Forces and potentials from energy bounds for ¹Σ⁺ and ³Σ⁺ in BeLiHe⁷⁺ (line, R = 0.8 bohr)

Two electrons move in the continuum around fixed nuclei: Be, He and Li lie on a line in that order, with spacing R, where R = 0.8. In atomic units Ĥ = h₁ + h₂ + 1/r₁₂, with h = −∇²/2 − 4/r_Be − 2/r_He − 3/r_Li. Energies omit the nuclear repulsion, 6/0.8 + 8/0.8 + 12/1.6 = 25. The point group is C∞v, of whose rotations about the z axis only multiples of 45° are used to sort the states. In each of the sectors ¹Σ⁺ (totally symmetric) and ³Σ⁺, the levels are E₀ ≤ E₁ ≤ …, with each multiplet counted once. What does an enclosure of E₀ prove about the exact state?

Bounds are rounded outwards (lower ones and ρ down, upper ones up), and the factor 2λ + 2c − s is rounded up. Relative widths come from the printed numbers.

Certified lower bounds on the levels of h include −12.630 (1σ), −10.058 (2σ), −7.247 (3σ) and −4.838 (4σ). Their sums bound the levels of Ĥ, as the repulsion is positive. Bazley's projection, 1/r₁₂ ≥ (Q r₁₂ Q)⁻¹ with Q spanned by the pairs of 43 orbitals, restores part of it:

sector | some low configurations without repulsion | Bazley's E₀ ≥ | Bazley's E₁ ≥
¹Σ⁺ | (1σ)² −25.260, 1σ 2σ −22.688, (2σ)² −20.116 | −23.337 | −21.581
³Σ⁺ | 1σ 2σ −22.688, 1σ 3σ −19.877, 1σ 4σ −17.468 | −21.870 | −18.902

A normalized ψ of K correlated Gaussians has λ = ⟨Ĥ⟩ and r = (Ĥ − λ)ψ. Even with half its kinetic energy, h is certified to stay above −23. So with T the electrons' kinetic energy and any s > 0, Ĥ + c ≥ (T + s)/2 for c = 46 + s/2. Given ρ ≤ E₁ and μ ≥ ⟨r|(Ĥ + c)⁻¹|r⟩, the weighted Temple inequality bounds λ − E₀ by ε = μ(ρ + c)/(ρ − λ). Where Bazley's bound on E₀ is closer, ε is the distance to that. The part χ of ψ orthogonal to the exact state lies above ρ and has ⟨χ|Ĥ − E₀|χ⟩ ≤ ε, so ‖χ‖² ≤ b = ε/(ρ − λ) and ⟨χ|T|χ⟩ ≤ τ = 2ε + (2λ + 2c − s)b. By hydrogen's inequality ⟨χ|1/r|χ⟩ ≤ ‖χ‖‖∇χ‖, its 1/r₁₂ is at most √(bτ), and its Σ1/r over both electrons twice that. For an operator A ≥ 0, √⟨A⟩ obeys the triangle inequality, so the exact mean lies between the two values (√⟨ψ|A|ψ⟩ ± √⟨χ|A|χ⟩)², once the larger is divided by 1 − b. Each step is rounded outwards, with μ covering the rounding of λ, and each ± has one more unit in its last digit for the rounding of the root before it.

¹Σ⁺ has ρ = −21.581, s = 10 and c = 51. Some smaller bases give:

K | λ | μ | ε | b | τ | √(T in ψ) ± √τ | exact T
32 | −23.189 | 0.0148 | 0.148 | 0.0921 | 4.50 | 3.50 ± 2.14 | [1, 36]
64 | −23.1947 | 0.00172 | 0.0314 | 0.0195 | 0.953 | 3.496 ± 0.978 | [6, 21]
128 | −23.19534 | 0.000146 | 0.00267 | 0.00166 | 0.0811 | 3.496 ± 0.286 | [10.3, 14.4]

At K = 256 (49 s), λ = −23.195393 and μ = 1.34×10⁻⁵. Rounding up, ε = 0.000245, b = 0.000245/1.614393 = 0.000152, τ = 2·0.000245 + 45.61·0.000152 = 0.00743 and √(bτ) = 0.00107.

A | mean in ψ | its root ± √(bound in χ) | exact mean | relative width
T | 12.22542 | 3.4965 ± 0.0863 | [11.6, 12.9] | 11%
1/r₁₂ | 1.80439 | 1.3433 ± 0.0329 | [1.71, 1.90] | 11%
Σ1/r_Be | 6.36171 | 2.5222 ± 0.0464 | [6.12, 6.60] | 7.5%
Σ1/r_He | 3.30719 | 1.8186 ± 0.0464 | [3.14, 3.48] | 10%
Σ1/r_Li | 1.72132 | 1.3120 ± 0.0464 | [1.60, 1.85] | 15%

³Σ⁺ has ρ = −18.902, s = 10 and c = 51. Some smaller bases give:

K | λ | μ | ε | b | τ | √(T in ψ) ± √τ | exact T
32 | −21.853 | 0.0112 | 0.017 | 0.00577 | 0.313 | 3.557 ± 0.561 | [8.9, 17.1]
64 | −21.8578 | 0.00140 | 0.0122 | 0.00413 | 0.224 | 3.558 ± 0.475 | [9.5, 16.4]
128 | −21.85833 | 0.000114 | 0.00124 | 0.000420 | 0.0228 | 3.558 ± 0.152 | [11.6, 13.8]

At K = 256 (49 s), λ = −21.858369 and μ = 1.30×10⁻⁵. Rounding up, ε = 0.000142, b = 0.000142/2.956369 = 4.81×10⁻⁵, τ = 2·0.000142 + 48.29·4.81×10⁻⁵ = 0.00261 and √(bτ) = 0.000355.

A | mean in ψ | its root ± √(bound in χ) | exact mean | relative width
T | 12.65883 | 3.5579 ± 0.0512 | [12.29, 13.03] | 5.8%
1/r₁₂ | 0.80157 | 0.8953 ± 0.0190 | [0.767, 0.836] | 8.6%
Σ1/r_Be | 4.76147 | 2.1821 ± 0.0268 | [4.64, 4.88] | 5.0%
Σ1/r_He | 3.18733 | 1.7853 ± 0.0268 | [3.09, 3.29] | 6.3%
Σ1/r_Li | 3.29941 | 1.8164 ± 0.0268 | [3.20, 3.40] | 6.1%

The total energy E is E₀ ∈ [λ − ε, λ] plus the centres' own 25. The virial theorem gives the force on a uniform stretch, −R dE/dR = E + ⟨T⟩:

state | E | E + ⟨T⟩ | dE/dR | the frame tends to
¹Σ⁺ | [1.8043, 1.8047] | [13.4043, 14.7047] | [−18.4, −16.7] | expand
³Σ⁺ | [3.1414, 3.1417] | [15.4314, 16.1717] | [−20.22, −19.28] | expand

The exact means are ordered (with overlapping ones in braces) as follows.
T: {¹Σ⁺, ³Σ⁺}
1/r₁₂: ³Σ⁺ < ¹Σ⁺
Σ1/r_Be: ³Σ⁺ < ¹Σ⁺
Σ1/r_He: {³Σ⁺, ¹Σ⁺}
Σ1/r_Li: ¹Σ⁺ < ³Σ⁺